Ground state of 6 particles with the inverse-cube repulsion 1/r³ in a hard-walled disc

6 identical classical particles are confined to the disc ρ ≤ 1 in 2 dimensions. Each of the 15 pairs adds v = 1/r³, with r the straight-line distance. Enclose the lowest energy E₀ over all configurations.

Bounds are rounded outwards (lower ones down, upper ones up). Gaps come from the printed bounds.

The tangent in r² at r = 1.55 gives v ≥ 0.67134 − 0.16767r² (rounded outwards). All points lie in a ball of squared radius 1, so Σ_pairs r² ≤ 36, and E₀ ≥ 4.03. A regular 6-gon at ρ = 1 has the distances 1, 1.732, 2. Unrounded, they give v = 1.000000, 0.1924501, 0.1250000, so E₀ ≤ 7.52971.

The best of 600 numerical descents (6 mirror lines), with its particles grouped by ρ, and with distances and energies from the unrounded positions:
particles | ρ | azimuths φ (°) | nearest r | Σv within
6 | 1 | 0 60 120 180 240 300 | 1 | 7.529701
The total, verified and rounded up, gives E₀ ≤ 7.52971.

Let K(x, x′) = Σ_m K_m(ρ, ρ′) cos m(φ − φ′). If each K_m is a positive semidefinite form in a few functions of ρ, then Σ_ij K, with i = j included, is a sum of squares. Subtracting it and sharing the one-body terms among the pairs gives E₀ ≥ 15 min [v − 2K(x, x′) + W(x) + W(x′)] with W = −K(x, x)/5. With functions adapted to the trial configuration above, a semidefinite program picks K at sampled positions, and the minimum is then bounded rigorously on small cells that cover all positions. Its dual, the relaxed optimum, is a pair distribution that no configuration need have. The table gives its (uncertified) particle count and mean ρ. Gaps are relative to 6a|v′(a)| = 18.0, with a = 1.00 the median nearest distance.
functions for m = 0, 1, … | relaxed optimum | lower bound | gap | seconds
2 1 1 | 6 at 1 | 5.88 | 9.2% | 4.3
3 1 1 1 | 6 at 1 | 7.075 | 2.5% | 4.6
4 2 2 2 1 1 | 6 at 1 | 7.52903 | 0.0038% | 5.0

A harmonic costs nothing on a thin ring where its own sum vanishes. On the trial's largest row, the unrounded angles give Σ_ij cos m(φ − φ′) = 0 for m = 1 to 5. Most of the best kernel's gap of 0.00068 is lost in passing from sampled positions to whole cells.

In all, 7.52903 ≤ E₀ ≤ 7.52971, a gap of 0.0038% against the tangent's 19%.